Sharing out the kinetic energy in HeH₄⁵⁺ as an uneven chain

Nuclei 1–5, of charges 1, 1, 1, 2, 1, are fixed on the z axis at 0, 0.75, 1.25, 2 and 2.75. An electron in ℝ³, at distances r₁, …, r₅ from them, has H = −½Δ − 1/r₁ − 1/r₂ − 1/r₃ − 2/r₄ − 1/r₅ in atomic units. How well do fragments of fewer than 5 nuclei bound its ground energy E from below?

Bounds are rounded outwards (lower ones down, upper ones up). Gaps, and the percentages of them closed, come from the printed bounds.

The point group is C∞v, and no two sites are equivalent. The distances are
site | to 1 | to 2 | to 3 | to 4 | to 5
1 | 0 | 0.75 | 1.25 | 2 | 2.75
2 | 0.75 | 0 | 0.5 | 1.25 | 2
3 | 1.25 | 0.5 | 0 | 0.75 | 1.5
4 | 2 | 1.25 | 0.75 | 0 | 0.75
5 | 2.75 | 2 | 1.5 | 0.75 | 0

If H is an average of Hamiltonians with charges on fewer sites, E is at least the average of their ground energies, since H's ground state is a trial state for each of these fragments. Single atoms do best with charge 6 each and the weights 1/6, 1/6, 1/6, 1/3 and 1/6, which gives E ≥ −18. For more sites, a search with linear programs picks weights, and charges in steps of 0.5. Beyond pairs it skips some sets of sites, favouring the most spread out. Pairs are certified in spheroidal coordinates, larger fragments by Birman–Schwinger.

With nearest-neighbour pairs:
−½Δ − 3/r₁ − 3/r₂ (sites 0.75 apart) ≥ −9.400, weight 1/3
−½Δ − 3/r₃ − 3/r₄ (sites 0.75 apart) ≥ −9.400, weight 1/3
−½Δ − 3/r₄ − 3/r₅ (sites 0.75 apart) ≥ −9.400, weight 1/3
The charges add up: (1/3)(3) = 1 on {1}; (1/3)(3) = 1 on {2}; (1/3)(3) = 1 on {3}; (1/3)(3) + (1/3)(3) = 2 on {4}; (1/3)(3) = 1 on {5}. So E ≥ −(1/3)(9.400) − (1/3)(9.400) − (1/3)(9.400) ≥ −9.400.

With all pairs:
−½Δ − 3/r₁ − 3/r₄ (sites 2 apart) ≥ −6.108, weight 1/3
−½Δ − 3/r₂ − 3/r₄ (sites 1.25 apart) ≥ −7.379, weight 1/3
−½Δ − 3/r₃ − 3/r₅ (sites 1.5 apart) ≥ −6.806, weight 1/3
The charges add up: (1/3)(3) = 1 on {1}; (1/3)(3) = 1 on {2}; (1/3)(3) = 1 on {3}; (1/3)(3) + (1/3)(3) = 2 on {4}; (1/3)(3) = 1 on {5}. So E ≥ −(1/3)(6.108) − (1/3)(7.379) − (1/3)(6.806) ≥ −6.765.

With triples:
−½Δ − 1.5/r₁ − 1.5/r₃ − 2/r₄ (sites 1.25, 2, 0.75 apart) ≥ −5.009, weight 1/5
−½Δ − 2/r₁ − 1.5/r₃ − 2.5/r₄ ≥ −6.384, weight 6/25
−½Δ − 2/r₁ − 2/r₃ − 2.5/r₄ ≥ −7.314, weight 1/25
−½Δ − 2.5/r₁ − 1.5/r₃ − 2.5/r₄ ≥ −6.706, weight 1/25
−½Δ − 0.5/r₁ − 2.5/r₃ − 2.5/r₅ (sites 1.25, 2.75, 1.5 apart) ≥ −5.419, weight 2/25
−½Δ − 2.5/r₂ − 2/r₄ − 2/r₅ (sites 1.25, 2, 0.75 apart) ≥ −6.742, weight 2/5
The charges add up: (1/5)(1.5) + (6/25)(2) + (1/25)(2) + (1/25)(2.5) + (2/25)(0.5) = 1 on {1}; (2/5)(2.5) = 1 on {2}; (1/5)(1.5) + (6/25)(1.5) + (1/25)(2) + (1/25)(1.5) + (2/25)(2.5) = 1 on {3}; (1/5)(2) + (6/25)(2.5) + (1/25)(2.5) + (1/25)(2.5) + (2/5)(2) = 2 on {4}; (2/25)(2.5) + (2/5)(2) = 1 on {5}. So E ≥ −(1/5)(5.009) − (6/25)(6.384) − (1/25)(7.314) − (1/25)(6.706) − (2/25)(5.419) − (2/5)(6.742) ≥ −6.226.

With quadruples:
−½Δ − 1.5/r₁ − 1.5/r₂ − 2/r₄ − 1/r₅ (sites 0.75, 2, 2.75, 1.25, 2, 0.75 apart) ≥ −5.352, weight 1/9
−½Δ − 2.5/r₁ − 1.5/r₃ − 2/r₄ − 1/r₅ (sites 1.25, 2, 2.75, 0.75, 1.5, 0.75 apart) ≥ −6.638, weight 2/9
−½Δ − 2.5/r₁ − 1.5/r₃ − 2/r₄ − 1.5/r₅ ≥ −7.166, weight 1/9
−½Δ − 1.5/r₂ − 0.5/r₃ − 2/r₄ − 0.5/r₅ (sites 0.5, 1.25, 2, 0.75, 1.5, 0.75 apart) ≥ −4.578, weight 1/9
−½Δ − 1.5/r₂ − 1/r₃ − 2/r₄ − 1/r₅ ≥ −5.894, weight 4/9
The charges add up: (1/9)(1.5) + (2/9)(2.5) + (1/9)(2.5) = 1 on {1}; (1/9)(1.5) + (1/9)(1.5) + (4/9)(1.5) = 1 on {2}; (2/9)(1.5) + (1/9)(1.5) + (1/9)(0.5) + (4/9)(1) = 1 on {3}; (1/9)(2) + (2/9)(2) + (1/9)(2) + (1/9)(2) + (4/9)(2) = 2 on {4}; (1/9)(1) + (2/9)(1) + (1/9)(1.5) + (1/9)(0.5) + (4/9)(1) = 1 on {5}. So E ≥ −(1/9)(5.352) − (2/9)(6.638) − (1/9)(7.166) − (1/9)(4.578) − (4/9)(5.894) ≥ −5.995.

All 5 nuclei together, with 20 Sturmian shells each, give −5.9499 ≤ E ≤ −5.9464 in 2.0 s. Gaps are measured from −5.9464.
fragments | site sets tried | lower | gap/(−E) | previous gap closed | added time
atoms | 5 | −18 | 203% | – | –
nearest-neighbour pairs | 4 | −9.400 | 58% | 71% | 0.2 s
all pairs | 10 | −6.765 | 14% | 76% | 0.4 s
triples | 7 | −6.226 | 4.7% | 66% | 5.2 s
quadruples | 4 | −5.995 | 0.82% | 83% | 9.1 s

By weight, the chosen pairs are 1.58 apart, against 1.35 over all 10 pairs. Searching again without one pair takes −6.765 to −7.463 for {1,4}, −7.206 for {2,4} and −7.206 for {3,5}. The pair bound lets each fragment choose its own state, with these uncertified moments:
state | ⟨−½Δ⟩ | ⟨1/r⟩ at 1 | ⟨1/r⟩ at 2 | ⟨1/r⟩ at 3 | ⟨1/r⟩ at 4 | ⟨1/r⟩ at 5
{1,4}, charges 3, 3 | 4.13 | 1.71 | – | – | 1.71 | –
{2,4}, charges 3, 3 | 3.98 | – | 1.89 | – | 1.89 | –
{3,5}, charges 3, 3 | 3.93 | – | – | 1.79 | – | 1.79
all 5 | 2.5 | 0.617 | 1.10 | 1.60 | 2.04 | 1.06
On average they pay 4.01 of kinetic energy for 10.8 of attraction, where the real state pays 2.5 for 8.4.

The nuclei repel by at least 13.59, so the −9.400 from nearest-neighbour pairs, unlike the atoms' bound, puts this geometry above −2, the energy of He⁺ and 4 distant bare nuclei.